The saturation field of the Hubbard model on the strained honeycomb lattice

Spin-½ electrons move on an infinite two-dimensional lattice with sites A and B in each cell. Each cell's bonds, with the far end's cell offset in brackets, are of two types:
  α (zigzag chains): B–A(1,0), B–A(0,1), with t = 1
  β (between chains): A–B, with t = 2
Each site has three bonds.

  H = −Σ_bonds t T_ij + Σ_sites (U/2) q_i²,

with T_ij = Σ_σ (c†_iσ c_jσ + h.c.) and q_i = n_i − 1. Here U = 4. There is n = 1 electron per site. A field adds −ω times the total Sᶻ. What is the least ω = ω_c at which the state with all spins up is a ground state?

Bounds are rounded outwards (lower ones down, upper ones up), and Lanczos's values of Δ up. Percentages come from the printed bounds.

A lower bound on ω_c. The polarized state cannot hop, and is an eigenstate of H with energy 0 per site. If one flipped spin changes H by Δ, a dilute gas of them wins for ω < −Δ. Apply S⁻_A − S⁻_B, summed over the cells R with phase exp(ik·R) at k = (0, 0). Lanczos's recursion from this state has the diagonal elements 0, 4, 4, 4, 4 and squared couplings 24, 12, 68/3, 644/51. Two vectors give Δ = 2 − √(4 + 24) ≤ −3.2915, and further ones −3.8190, −4.1057 and −4.2050.
A larger basis has every configuration, up to translation, that H reaches in a few steps from a flip within one site. With 128 of them, the lowest Δ is about −4.287 at k = (0, 0), −3.941 at (0, π/2), −3.401 at (0, π), −3.056 at (2π/3, −2π/3), −3.423 at (2π/3, 2π/3), −3.176 at (π, π/2) and −2.711 at (π, π). At k = (0, 0) the proved bounds are:
steps | configurations | ω_c is at least
1 | 8 | 3.2915
2 | 20 | 3.8440
3 | 38 | 4.1265
4 | 62 | 4.2159
6 | 128 | 4.2872
9 | 272 | 4.3080
12 | 470 | 4.3108
The flip can also fall apart. A hole at k = (0, 0) changes H by at most −2.0000, and a distant down electron at k = (0, 0) by at most −2.0000, so ω_c ≥ 4, which is no better.

An upper bound. Spread the terms of one cell of H − ωSᶻ over equivalent places in a cluster operator h, or in several (I, II, …). The whole is then a positive sum of symmetric copies of these, so if all spins up is lowest in each, it is an exact ground state. The table has the least ω for which this was proved, with each type of term's total shared equally and with the shares optimized. In equal sharing, each of several clusters counts once for every symmetric copy that it has per cell. All sites are equivalent. Sites are named by position, so B10 is site B of cell (1,0).
row | sites | bonds | equal weights | optimized | excess over 4.3108 | seconds
(a) | A00 B00; B00 A01 | 1β; 1α | 10.166 | 6.247 | 45% | 0.1
(b) | A00 B00 A01 | 1α 1β | 6.308 | 5.657 | 31% | <0.1
(c) | A00 B00 A01 B01 | 1α 2β | 7.458 | 5.372 | 25% | 0.1
(d) | A00 B00 A01 A10 | 2α 1β | 7.589 | 5.346 | 24% | 0.1
(e) | A01 B01 A10 B10 A11 | 2α 2β | 6.071 | 5.276 | 22% | 0.2
(f) | A00 B00 A01 B01 A10 | 2α 2β | 6.711 | 5.172 | 20% | 0.3
(g) | B00 A01 B01 A10 B10 A11 | 4α 2β | 5.479 | 5.154 | 20% | 0.7
(h) | A01 B01 A02 B10 A11 B11 | 3α 2β | 6.812 | 5.047 | 17% | 0.9
(i) | A00 B00 A01 B01 A10 B10 A11 | 4α 3β | 5.428 | 4.982 | 16% | 3
(j) | A01 B01 A02 B02 B10 A11 B11 | 3α 3β | 6.844 | 4.964 | 15% | 4

Row (a), with sites numbered from 1 as listed, has bonds β 12 in I and α 12 in II. At ω = 6.25, take
  h on I = −2 T_12 + 2(q_1² + q_2²)/2 − 6.249(Sᶻ_1 + Sᶻ_2)/2.
  h on II = −2 T_12 + 2(q_1² + q_2²)/2 − 6.251(Sᶻ_1 + Sᶻ_2)/2.
All spins up has −3.1245 and −3.1255. With Sᶻ lower by ½, 1, 3/2, … the lowest levels exceed that by about 0.56, 0.001, 3.69, 6.25 on I; 0.56, 0.002, 3.69, 6.25 on II. So ω_c ≤ 6.25. The table's 6.247 has a separate certificate, not shown, with less rounded coefficients.

Row (b) has bonds α 23, β 12. At ω = 5.66, take
  h = −2 T_23 − 2 T_12 + 0.586 q_1² + 2.828 q_2² + 0.586 q_3² − 2.831 Sᶻ_1 − 5.659 Sᶻ_2 − 2.83 Sᶻ_3.
All spins up has −5.66. The levels exceed that by about 0.46, 0.002, 1.65, 2.65, 8.05, 11.32. So ω_c ≤ 5.66. The table's 5.657 has a separate certificate.

Row (f) has bonds α 23 25, β 12 34. At ω = 5.18, take
  h = −1.292 T_23 − 0.708 T_25 − 1.418 T_12 − 0.582 T_34 + 0.526 q_1² + 2.199 q_2² + 1.035 q_3² + 0.021 q_4² + 0.219 q_5² − 1.934 Sᶻ_1 − 4.371 Sᶻ_2 − 2.396 Sᶻ_3 − 0.807 Sᶻ_4 − 0.852 Sᶻ_5.
All spins up has −5.18. The levels exceed that by about 0.13, 0.003, 0.31, 0.54, 1.24, 1.63, 3.15, 4.04, 8.12, 10.36. So ω_c ≤ 5.18. The table's 5.172 has a separate certificate.

Row (h) has bonds α 23 25 45, β 12 56. At ω = 5.05, take
  h = −0.778(T_23 + T_45)/2 − 1.222 T_25 − 2(T_12 + T_56)/2 + 0.678(q_1² + q_6²)/2 + 3.17(q_2² + q_5²)/2 + 0.152(q_3² + q_4²)/2 − 2.708(Sᶻ_1 + Sᶻ_6)/2 − 6.503(Sᶻ_2 + Sᶻ_5)/2 − 0.889(Sᶻ_3 + Sᶻ_4)/2.
All spins up has −5.05. The levels exceed that by about 0.11, 0.001, 0.21, 0.33, 0.69, 0.93, 1.47, 1.72, 3.61, 4.82, 8.14, 10.10. So ω_c ≤ 5.05. The table's 5.047 has a separate certificate.

Row (j) is best, and equal weights reach only 5.428. Result: 4.3108 ≤ ω_c ≤ 4.964. So no larger complex can lie more than 0.6532 per flip below the best of the trial states. The upper bound comes from row (j), by a separate certificate that is not shown.